Pairing of 14 active neutrons in the orbits above ⁴⁰Ca: quasi-spin bounds

Above a frozen core, the model keeps five levels (f7/2, p3/2, p1/2, f5/2, g9/2) at ε = 0, 2.1, 4, 6.5, 8.5 MeV, with room for Ω = 4, 2, 1, 3, 5 time-reversed pairs. All 14 neutrons are paired (seniority 0). With p_j pairs in level j, and S₊ = Σ S_j₊ creating a pair in any state,
H = 4.2 p₂ + 8 p₃ + 13 p₄ + 17 p₅ − G S₊S₋, G = 0.6 MeV.
Bound the lowest energy E in this sector.

Bounds are rounded outwards (lower ones down, upper ones up), and the terms that go into them to the safe side. Gaps come from the printed numbers, unless stated otherwise.

The levels are quasi-spins 2, 1, 1/2, 3/2, 5/2, with S_j₊S_j₋ = p_j(Ω_j − p_j + 1). The Fermi sea p = (4, 2, 1, 0, 0) gives E ≤ 16.4 − 0.6·(4·1 + 2·1 + 1·1) = 12.2. The total quasi-spin is ≤ 15/2, so its Casimir gives S₊S₋ ≤ 7·9 = 63 and E ≥ 16.4 − 0.6·63 = −21.4. The state φ that attains 63 fills each level to 7/15, and has energy (7/15)·140.4 − 37.8 ≤ 27.72.

Schur complement. The state φ draws 7 of 15 places without replacement, so its energy variance is (7·8/14)·[2051.28/15 − (140.4/15)²] ≤ 196.57. Orthogonal to φ the quasi-spin is ≤ 13/2, so S₊S₋ ≤ 6·8 and H ≥ 16.4 − 0.6·48 = −12.4. The lower root of (27.72 − E)(−12.4 − E) = 196.57 gives E ≥ −16.82.

Pair vibrations (RPA). Close the lowest three levels, with seven pairs and energy 16.4. Let b = S_j₋/√Ω_j above and S_j₊/√Ω_j below. Then b†b is at most the number of excitations and [b, b†] ≤ 1, so Bogoliubov's sum of squares for true bosons, if stable, still bounds H from below. Give the bosons the coupling 0.33, and bound the other 0.27 of G by the Casimir. The modes solve
4/z + 2/(z − 4.2) + 1/(z − 8) + 3/(13 − z) + 5/(17 − z) = 1/0.33.
At z = 9.356 the left side is at most 0.42754 + 0.38790 + 0.73747 + 0.82328 + 0.65411 < 1/0.33, so this chemical potential is stable, and the roots below that are ≤ 1.221, 5.295 and 9.356. Their shifts from the closed levels give the zero-point energy, so E ≥ 16.4 − (1.221 − 0) − (5.295 − 4.2) − (9.356 − 8) − 0.27·63 ≥ −4.29.

Barta. No off-diagonal element of H is positive, so E is at least the least local energy Hψ/ψ of any ψ > 0. With the amplitude Π x_j^p_j on each placement of the 7 pairs, Hψ/ψ = Σ 2ε_j p_j − G[7 + (Σ p_j/x_j)(Σ (Ω_j − p_j) x_j)]. For x = 1, 1, 0.81, 0.34, 0.27, the five lowest of the 101 fillings p and the highest are
(4, 2, 1, 0, 0): 16.4 − 0.6·(7 + 7.235·2.37) ≥ 1.91
(4, 2, 0, 1, 0): 21.4 − 0.6·(7 + 8.942·2.84) ≥ 1.96
(0, 0, 0, 2, 5): 111 − 0.6·(7 + 24.4009·7.15) ≥ 2.12
(0, 0, 0, 3, 4): 107 − 0.6·(7 + 23.639·7.08) ≥ 2.38
(4, 0, 0, 3, 0): 39 − 0.6·(7 + 12.824·4.16) ≥ 2.79
(0, 2, 1, 0, 4): 84.4 − 0.6·(7 + 18.0494·5.29) ≥ 22.91
So E ≥ 1.91.

Two-level pieces. Write H as a sum of four pieces, each with one step of the spectrum and a share of G, so that E is at least the sum of their minima. With q pairs above level k, a piece is tridiagonal in q, for two quasi-spins that Perron–Frobenius makes maximal.
k | piece | quasi-spins | q | lowest ≥
1 | 4.2 q − 0.072 S₊S₋ | 2, 11/2 | 3 to 7 | 10.190
2 | 3.8 q − 0.174 S₊S₋ | 3, 9/2 | 1 to 7 | −0.249
3 | 5 q − 0.258 S₊S₋ | 7/2, 4 | 0 to 7 | −4.154
4 | 4 q − 0.096 S₊S₋ | 5, 5/2 | 0 to 5 | −3.068
Piece 1 has diagonal (10.368, 14.064, 18.048, 22.32, 26.88) and off-diagonal −0.072·(√128, √210, √216, √140). Shifted by −10.190, its pivots are 0.178, 0.146, 0.411, 9.40, 17 > 0.
Piece 2 has diagonal (1.19, 3.076, 5.658, 8.936, 12.91, 17.58, 22.946) and off-diagonal −0.174·(√96, √210, √288, √300, √240, √126). Shifted by 0.249, its pivots are 1.44, 1.31, 1.04, 0.766, 1.31, 12.3, 23 > 0.
Piece 4 has diagonal (−2.688, 0.64, 4.352, 8.448, 12.928, 17.792) and off-diagonal −0.096·(√140, √240, √270, √224, √120). Shifted by 3.068, its pivots are 0.380, 0.313, 0.345, 4.31, 15.5, 21 > 0.
Summing all four, E ≥ 2.71.

The projected BCS state (S₁₊ + 0.68 S₂₊ + 0.41 S₃₊ + 0.18 S₄₊ + 0.12 S₅₊)⁷|0⟩/7! has a squared norm of about 0.161, the t⁷ coefficient of (1 + t)⁴ (1 + 0.4624 t)² (1 + 0.1681 t) (1 + 0.0324 t)³ (1 + 0.0144 t)⁵. It has ⟨p⟩ ≈ 3.67, 1.67, 0.620, 0.579, 0.459 and, from unrounded values, Σ 2ε_j⟨p_j⟩ ≤ 27.3036 and ⟨S₊S₋⟩ ≥ 33.5509, so E ≤ 27.3036 − 0.6·33.5509 ≤ 7.174. Barta's least and greatest local energies Hψ/ψ for a converged ψ > 0 (101 components, 20 ms) give 7.032 ≤ E ≤ 7.033, with ⟨p⟩ ≈ 3.68, 1.68, 0.639, 0.557, 0.444. That upper bound is a gain of 5.167 MeV on the sea, of which this projected state misses 2.7%.

The column G = 0.6 gives the gap from each lower bound above to 7.033, as a share of that gain. The other two use their own gains, and retuned, unrounded bounds.
method | G = 0.15 | G = 0.6 | G = 2.4 | time
Casimir | 6393% | 550% | 48% | <1 ms
Schur | 7648% | 462% | 18% | <1 ms
bosons | 5.1% | 219% | 29% | 0.1 s
Barta | 427% | 99% | 3.6% | 30 ms
two-level pieces | 235% | 84% | 2.0% | 50 ms